The order of 2 forms of CBrF, by two-sided energy bounds

A. FCBr lies in the yz plane, with z pointing from C to Br and F on the +y side. It has F–C = 1.28 Å, C–Br = 1.95 Å and ∠FCBr = 107°. Its state is the lowest ¹A′ in Cs, from 15a′² 16a′² 5a″² 17a′² 18a′² 6a″² 19a′².
B. FCBr lies in the yz plane, with z pointing from C to Br and F on the +y side. It has F–C = 1.31 Å, C–Br = 1.86 Å and ∠FCBr = 125°. Its state is the lowest ³A″ in Cs, from 15a′² 5a″² 16a′² 17a′² 6a″² 18a′² 19a′¹ 7a″¹.

At each geometry Ĥ is the Coulomb Hamiltonian of 14 electrons (36 more are frozen) in 10 orbitals: the highest occupied orbitals of restricted Hartree–Fock in cc-pVTZ, and the virtual combinations that complete the STO-3G space by largest overlap. Its rounded integrals define a finite-basis problem, not the continuum one. Bound the energy differences, in mEh, from k Lanczos steps on each Hartree–Fock (HF) determinant. Bounds are rounded outwards. Widths are taken from the printed bounds; other table entries, intermediate steps and diagnostics use unrounded values.

As exceptions, Ritz differences, bounds on differences and percentages based on them come from bounds that are already rounded. The percentage after “at least” is rounded down.

Count each spectrum from its own HF energy (−2709.714 Eh for A), so that the first Lanczos element is a₁ = 0. Later diagonal elements are a_k, and off-diagonal ones b_k. β is the second level rounded down, proved by an untimed Cholesky factorization of the whole matrix with its lowest state lifted. Percentages are the largest uncertified weights of excitations.
form | HF energy | states | second level | β | largest part of b₁² | b₁ | a₂ | b₂
A | 0 | 2528 | 74% 6a″ → 7a″ | 185 | 13% 15a′ 5a″ → 7a″ 21a′ | 303.66 | 1764.44 | 953.14
B | 18.78745 | 3486 | 78% 18a′ → 19a′ | 175 | 13% 15a′² → 21a′² | 255.22 | 1809.57 | 787.97

The lowest Ritz value U is an upper bound, and Temple's U − σ²/(β − U) a lower one. Lehmann's, the best from the same moments, is the lowest level after adding the diagonal element that makes β an eigenvalue. Take k = 2. For A, U = 1764.44/2 − √(1764.44²/4 + 303.66²) ≈ −50.80, with the residual σ = 953.14×50.80/√(303.66² + 50.80²) = 157.27, so Temple gives −50.80 − 157.27²/235.80 ≈ −155.7. Lehmann's extra element is 185 + 953.14²/(1764.44 − 185 + 303.66²/185) = 622.2, which gives −132.9. For B, U = 1809.57/2 − √(1809.57²/4 + 255.22²) ≈ −35.31, with the residual σ = 787.97×35.31/√(255.22² + 35.31²) = 107.99, so Temple gives −35.31 − 107.99²/210.31 ≈ −90.8. Lehmann's extra element is 175 + 787.97²/(1809.57 − 175 + 255.22²/175) = 484.4, which gives −82.0.

To enclose the difference between B and A (uncertified, 43.16), start from that of the HF energies, add a bound on the first one's correlation energy, and subtract the opposite bound on the second's. The correlation energies shown use Lehmann's bound:
k | ms | correlation, A | correlation, B | Ritz difference (no bound) | Temple | Lehmann | width/difference
1 | 18 | [−498.5, 0] | [−372.3, 0] | 18.8 | [−353.6, 517.3] | [−353.6, 517.3] | 20
2 | 36 | [−132.9, −50.7] | [−82.0, −35.3] | 34.2 | [−21.4, 139.2] | [−12.6, 116.4] | 3.0
3 | 54 | [−87.8, −59.5] | [−53.3, −39.6] | 38.69 | [18.3, 85.3] | [24.9, 67.0] | 0.98
4 | 71 | [−76.0, −63.1] | [−46.6, −41.0] | 40.89 | [30.6, 67.8] | [35.2, 53.8] | 0.43
6 | 110 | [−68.7, −65.5] | [−42.88, −42.00] | 42.29 | [40.69, 49.39] | [41.40, 45.49] | 0.095
8 | 140 | [−67.05, −66.36] | [−42.43, −42.20] | 42.95 | [42.39, 44.93] | [42.71, 43.64] | 0.022
10 | 180 | [−66.75, −66.58] | [−42.330, −42.272] | 43.10 | [42.923, 43.576] | [43.037, 43.266] | 0.0053
12 | 210 | [−66.689, −66.648] | [−42.310, −42.292] | 43.14 | [43.082, 43.278] | [43.125, 43.185] | 0.0014

Against the uncertified −66.67 and −42.30, the printed upper bounds at k = 4 are off by 3.57 and 1.3, which cancel to 2.27 in their difference. In the enclosure they add, along with Lehmann's 9.33 and 4.3, to 18.5 before its own rounding. The first row to prove that B lies above A is k = 3. Correlation within this space raises the difference by at least 129%.

form | largest weights (uncertified) | correlation, k = 12 | above A | kJ/mol | CCSD(T), kJ/mol
A | 94% RHF | [−66.689, −66.648] | 0 | 0 | 0
B | 97% ROHF | [−42.310, −42.292] | [43.125, 43.185] | [113.22, 113.39] | 134.3

No other symmetry of the same spin in this space falls below these bounds. The last column, uncertified, correlates the valence electrons in all of cc-pVTZ. It puts B 19% above the middle of its interval, an effect of the small space that the bounds do not cover.